Lattice gas on the hcp lattice, with a hard core, V₄, V₄′, V₅ and V₆

The infinite hcp lattice consists of the integer points (x, y, z) with x − y ≡ 0 mod 3 for even z and x − y ≡ 1 mod 3 for odd z, with metric R² = x² + xy + y² + 2z². Each site has an occupation n = 0 or 1, and H = Σ V nᵢnⱼ, counting each pair once, with couplings labelled by symmetry class. No two particles may form a pair of class 1, 1′, 2 or 3.

class | R² | example | pairs per site
1 | 3 | (0,0,0) to (1,1,0), Δz = 0 | 3
1′ | 3 | (0,0,0) to (1,0,1), Δz = ±1 | 3
2 | 6 | (0,0,0) to (0,2,1) | 3
3 | 8 | (0,0,0) to (0,0,2) | 1
4 | 9 | (0,0,0) to (2,1,1), Δz = ±1 | 6
4′ | 9 | (0,0,0) to (3,0,0), Δz = 0 | 3
5 | 11 | (0,0,0) to (1,1,2) | 6
6 | 12 | (0,0,0) to (2,2,0) | 3

Bound the least energy per site E₀ at each density θ from 0 to close packing, for (V₄, V₄′, V₅, V₆) = (−10, 4, 3, 7), (12, 5, −5, 1), (20, 20, 13, 11) and (10, 9, 9, 8).

With spatial averages θ = ⟨n⟩ and P = ⟨nᵢnⱼ⟩, the energy per site is E = 6V₄P₄ + 3V₄′P₄′ + 6V₅P₅ + 3V₆P₆. An inequality that holds in every state of a small cluster can be averaged over all the cluster's symmetry images. That makes it a linear constraint on these moments in any configuration, periodic or not. Below, a, b, c, … are the values on a cluster's sites, in order, and brackets give the classes of their pairs. Coexisting domains of two structures attain the chord between their points (θ, E). Kanamori's method proves a chord to be E₀ by writing E minus the chord as a sum of nonnegative terms.

For (−10, 4, 3, 7), E = −60P₄ + 12P₄′ + 18P₅ + 21P₆. A search of periodic cells suggests these structures, with moments (θ, P₄, P₄′, P₅, P₆):
I: the empty lattice; (0, 0, 0, 0, 0); E = 0
II: particles only where 5x + y − 3z ≡ 0, 14 mod 24 (16-site cell, space group C2/c); (1/8, 1/24, 0, 1/48, 0); E = −17/8
III: particles only where 2x − z ≡ 0 mod 7 (14-site cell, space group C2/c); (1/7, 1/42, 1/21, 1/21, 0); E = 0
IV: particles only where 2x − z ≡ 0 mod 6 (6-site cell, space group R32); (1/6, 0, 1/6, 1/12, 0); E = 7/2

On the 5-site cluster a (0,0,0), b (1,1,0), c (−2,3,1), d (0,0,2), e (1,1,2) [ab, ad, be, de excluded; ac, bc, cd, ce in class 4; ae, bd in 5], the integer N = a+b−c+d+e has ⟨N⟩ = 3θ and ⟨N²⟩ = 5θ − 8P₄ + 4P₅, so N(N−1) ≥ 0 gives L₁ = θ − 4P₄ + 2P₅ ≥ 0.
On the 5-site cluster a (2,1,−1), b (0,0,0), c (−1,2,0), d (1,0,1), e (0,2,1) [bc, bd, be, cd, ce, de excluded; ab, ac in 4; ad, ae in 5], N = b+c+d+e−a has ⟨N⟩ = 3θ and ⟨N²⟩ = 5θ − 4P₄ − 4P₅, so N(N−1) ≥ 0 gives L₂ = θ − 2P₄ − 2P₅ ≥ 0.
Chord I–II is exact, as E + 17θ = 13L₁ + 4L₂ + 12P₄′ + 21P₆ ≥ 0.
On a (0,0,0), b (1,1,0), c (−1,2,0), d (1,0,1), e (−1,1,1), f (0,2,1), g (0,0,2), k (1,1,2), l (−1,2,2), add these lines, whose means follow the arrows:
  −(a + b + c + d + e + f + g + k + l) → −9θ
  ak + al + bg + bl + cg + ck → 6P₅
Over 16 allowed states the least sum is −1, so L₃ = 1 − 9θ + 6P₅ ≥ 0.
On a (2,−1,0), b (0,0,0), c (3,0,0), d (1,1,0), e (−1,2,0), f (2,2,0), g (0,3,0), k (1,0,1), l (2,1,1), m (0,2,1), add:
  −(a + b + c + d + e + f + g + k + l + m) → −10θ
  am + bl + cm + el + fk + gk → 6P₄
  ae + af + bc + bg + cg + ef → 6P₄′
  ag + bf + ce → 3P₆
Over 28 allowed states the least sum is −1, so L₄ = 1 − 10θ + 6P₄ + 6P₄′ + 3P₆ ≥ 0.
Chord II–III is exact, as E − (119θ − 17) = 36L₂ + 15L₃ + 2L₄ + 15P₆ ≥ 0.
On a (2,−1,0), b (0,0,0), c (1,1,0), d (−1,2,0), e (0,3,0), f (1,0,1), g (−1,1,1), k (2,1,1), l (0,2,1), add:
  −(a + b + c + d + e + f + g + k + l) → −9θ
  ag + al + bk + dk + ef + eg → 6P₄
  ad + be + gk → 3P₄′
  ae → P₆
Over 21 allowed states the least sum is −1, so L₅ = 1 − 9θ + 6P₄ + 3P₄′ + P₆ ≥ 0.
Chord III–IV is exact, as E − (147θ − 21) = 42L₂ + 17L₃ + 4L₅ + 17P₆ ≥ 0.
Also 1/6 − θ = (1/2)L₂ + (1/6)L₃ + P₄, so IV is close-packed.

So at chemical potential μ the ground state has θ = 1/8 for −17 < μ < 119 and θ = 1/7 for 119 < μ < 147. A linear program at fixed θ also bounds E₀, starting from the range that the one-site moment leaves each term alone (Fréchet's inequalities). The table gives its bound at the θ of II, III and IV as larger clusters are admitted, and the worst gap there, relative to |E| = 7/2 of IV.

θ | 1/8 | 1/7 | 1/6 | gap
each term alone (Fréchet) | −15/2 | −60/7 | −10 | 386%
plus L on ≤ 5 sites | −17/8 | −17/7 | −17/6 | 181%
plus L on ≤ 9 sites | −17/8 | 0 | 7/2 | 0
plus L on ≤ 10 sites | −17/8 | 0 | 7/2 | 0

For (12, 5, −5, 1), E = 72P₄ + 15P₄′ − 30P₅ + 3P₆. The candidates are:
I: θ = 0, E = 0
V: particles only where 6x + 4y + 5z ≡ 0, 7 mod 20 (20-site cell, space group P-1); (1/10, 0, 0, 1/30, 1/30); E = −9/10
VI: particles only at (0,0,0), with periods (1,1,2), (1,1,−2), (−2,4,0) (8-site cell, space group Fmm2); (1/8, 0, 0, 1/24, 1/8); E = −7/8
IV: θ = 1/6, E = 0

On a (2,−1,0), b (0,0,0), c (3,0,0), d (2,2,0), e (1,1,2) [ab, ac, cd excluded; ad, bc in 4′; ae, be, ce, de in 5; bd in 6], N = a+b+c+d−e has ⟨N⟩ = 3θ and ⟨N²⟩ = 5θ + 4P₄′ − 8P₅ + 2P₆, so N(N−1) ≥ 0 gives L₆ = θ + 2P₄′ − 4P₅ + P₆ ≥ 0.
On a (2,−1,0), b (0,0,0), c (1,1,0), d (−1,2,0), e (0,0,2), f (1,1,2) [ab, ac, bc, bd, be, cd, cf, ef excluded; ad in 4′; ae, af, bf, ce, de, df in 5], N = a+b+c+d−e−f has ⟨N⟩ = 2θ and ⟨N²⟩ = 6θ + 2P₄′ − 12P₅, so N(N−1) ≥ 0 gives L₇ = 2θ + P₄′ − 6P₅ ≥ 0.
Chord I–V is exact, as E + 9θ = 3L₆ + 3L₇ + 72P₄ + 6P₄′ ≥ 0.
On a (1,0,−1), b (2,1,−1), c (0,2,−1), d (2,−1,0), e (0,0,0), f (3,0,0), g (1,1,0), k (−1,2,0), l (2,2,0), m (0,3,0), o (1,0,1), p (2,1,1), r (0,2,1), add:
  −(a + b + c + d + e + f + g + k + l + m + o + p + r) → −13θ
  al + am + be + bk + cd + cf + dr + ep + fr + kp + lo + mo → 12P₄
  dk + dl + ef + em + fm + kl → 6P₄′
  ap + ar + bo + br + co + cp → 6P₅
  dm + el + fk → 3P₆
Over 43 allowed states the least sum is −1, so L₈ = 1 − 13θ + 12P₄ + 6P₄′ + 6P₅ + 3P₆ ≥ 0.
Chord V–VI is exact, as E − (θ − 1) = 6L₇ + L₈ + 60P₄ + 3P₄′ ≥ 0.
On a (1,0,−1), b (2,−1,0), c (0,0,0), d (0,3,0), e (1,0,1) [ab, ac, ae, bc, be, ce excluded; ad, de in 4; cd in 4′; bd in 6], N = a+b+c−d+e has ⟨N⟩ = 3θ and ⟨N²⟩ = 5θ − 4P₄ − 2P₄′ − 2P₆, so N(N−1) ≥ 0 gives L₉ = θ − 2P₄ − P₄′ − P₆ ≥ 0.
Chord VI–IV is exact, as E − (21θ − 7/2) = (7/2)L₅ + 5L₇ + (1/2)L₉ + 52P₄ ≥ 0.
So θ = 1/10 for −9 < μ < 1 and θ = 1/8 for 1 < μ < 21. At θ = 1/10 the linear program's bound, with Fréchet's inequalities always kept, drops from −9/10 to −6/5 without L₇. No other single L matters there.

For (20, 20, 13, 11), E = 120P₄ + 60P₄′ + 78P₅ + 33P₆. The candidates are:
I: θ = 0, E = 0
VII: particles only at (0,0,0), (2,1,5), with periods (3,0,−2), (0,3,2), (6,−6,2) (30-site cell, space group C2/m); (1/15, 0, 0, 0, 0); E = 0
VIII: particles only at (0,0,0), (1,0,3), with periods (3,0,−2), (3,−3,2), (1,4,2) (24-site cell, space group P-1); (1/12, 1/144, 0, 0, 0); E = 5/6
IX: particles only where x + y − 3z ≡ 0 mod 9 (18-site cell, space group C2/c); (1/9, 1/54, 1/27, 0, 0); E = 40/9
III: θ = 1/7, E = 66/7
IV: θ = 1/6, E = 33/2

Chord I–VII is exact, as E = 120P₄ + 60P₄′ + 78P₅ + 33P₆ ≥ 0.
On a (1,0,−1), b (2,1,−1), c (0,2,−1), d (2,−1,0), e (0,0,0), f (3,0,0), g (1,1,0), k (−1,2,0), l (2,2,0), m (0,3,0), o (3,−1,1), p (1,0,1), r (−1,1,1), s (2,1,1), t (0,2,1), u (1,3,1), v (2,−1,2), w (0,0,2), β (3,0,2), γ (1,1,2), ζ (−1,2,2), η (2,2,2), κ (0,3,2), add:
  v + w + β + ζ + η + κ − 2(o + r + u + γ) − 3(a + b + c + d + e + f + g + k + l + m + p + s + t) → −41θ
  4(al + am + be + bk + cd + cf + dr + eo + fu + ku + lo + mr) + 3(dt + es + ft + ks + lp + mp) → 66P₄
  4(dk + dl + ef + em + fm + kl) + 2(ot + pu + rs) → 30P₄′
  3(ao + ar + as + at + bo + bp + bt + bu + cp + cr + cs + cu) + 2(dγ + eγ + fγ + kγ + lγ + mγ) + dw + ev + fη + kκ + lβ + mζ − (dβ + eζ + fv + gv + gw + gβ + gζ + gη + gκ + kw + lκ + mη) → 42P₅
  4(dm + el + fk) + 2(or + ou + ru) → 18P₆
  2(du + eu + fr + ko + lr + mo) − 2(oζ + oκ + rβ + rη + uv + uw) → 0, in a further class 7, with R² = 15
  4(au + br + co) − (dζ + dη + eβ + eκ + fw + fκ + kv + kη + lv + lζ + mw + mβ) → 0, in a further class 8, with R² = 17
  2(aγ + bγ + cγ) − (av + aw + bβ + bη + cζ + cκ) → 0, in a further class 10, with R² = 19
Over 749 allowed states the least sum is −3, so L₁₀ = 3 − 41θ + 66P₄ + 30P₄′ + 42P₅ + 18P₆ ≥ 0.
Chord VII–VIII is not proved: E − (50θ − 150/41) = (50/41)L₁₀ + (1620/41)P₄ + (960/41)P₄′ + (1098/41)P₅ + (453/41)P₆ ≥ 0 falls 40/123 short, at moments (3/41, 0, 0, 0, 0) for which no structure was found.
Chord VIII–IX is exact, as E − (130θ − 10) = 10L₈ + 18P₅ + 3P₆ ≥ 0.
Chord IX–III is exact, as E − (157θ − 13) = 3L₃ + 10L₈ + 3P₆ ≥ 0.
Chord III–IV is exact, as E − (297θ − 33) = 13L₃ + 20L₅ + 13P₆ ≥ 0.
So θ = 1/9 for 130 < μ < 157 and θ = 1/7 for 157 < μ < 297. This leaves out the structures next to an unproved chord. At θ = 1/6 the linear program's bound drops from 33/2 to 73/6 without L₃. No other single L matters there.

For (10, 9, 9, 8), E = 60P₄ + 27P₄′ + 54P₅ + 24P₆. The candidates are:
I: θ = 0, E = 0
VII: θ = 1/15, E = 0
VIII: θ = 1/12, E = 5/12
X: particles only where x + y − 4z ≡ 0 mod 11 (22-site cell, space group C2/c); (1/11, 0, 1/33, 0, 0); E = 9/11
IX: θ = 1/9, E = 19/9
III: θ = 1/7, E = 37/7
IV: θ = 1/6, E = 9

Chord I–VII is exact, as E = 60P₄ + 27P₄′ + 54P₅ + 24P₆ ≥ 0.
Chord VII–VIII is not proved: E − (25θ − 75/41) = (25/41)L₁₀ + (810/41)P₄ + (357/41)P₄′ + (1164/41)P₅ + (534/41)P₆ ≥ 0 falls 20/123 short, at moments (3/41, 0, 0, 0, 0) for which no structure was found.
Chord VIII–X is not proved: E − (53θ − 97/24) = (161/48)L₈ + (11/48)L₁₀ + (37/8)P₄ + (97/4)P₅ + (157/16)P₆ ≥ 0 falls 1/24 short, at moments (1/12, 0, 1/72, 0, 0) for which no structure was found.
On a (1,0,−1), b (−1,1,−1), c (0,2,−1), d (2,−1,0), e (0,0,0), f (−2,1,0), g (1,1,0), k (−1,2,0), l (0,3,0), m (1,0,1), o (−1,1,1), p (0,2,1), add:
  −(a + b + c + d + e + f + g + k + l + m + o + p) → −12θ
  af + al + bd + bl + cd + cf + do + dp + fm + fp + lm + lo → 12P₄
  dk + el + fg → 3P₄′
  ao + ap + bm + bp + cm + co → 6P₅
  df + dl + fl → 3P₆
Over 50 allowed states the least sum is −1, so L₁₁ = 1 − 12θ + 12P₄ + 3P₄′ + 6P₅ + 3P₆ ≥ 0.
Chord X–IX is exact, as E − (64θ − 5) = 4L₈ + L₁₁ + 24P₅ + 9P₆ ≥ 0.
Chord IX–III is exact, as E − (100θ − 9) = 4L₃ + 4L₈ + L₁₁ + 9P₆ ≥ 0.
Chord III–IV is exact, as E − (156θ − 17) = 8L₃ + 8L₅ + L₁₁ + 13P₆ ≥ 0.
So θ = 1/9 for 64 < μ < 100 and θ = 1/7 for 100 < μ < 156. This leaves out the structures next to an unproved chord. At θ = 1/6 the linear program's bound drops from 9 to 19/3 without L₃. No other single L matters there.

The searches whose results were kept took 5 s.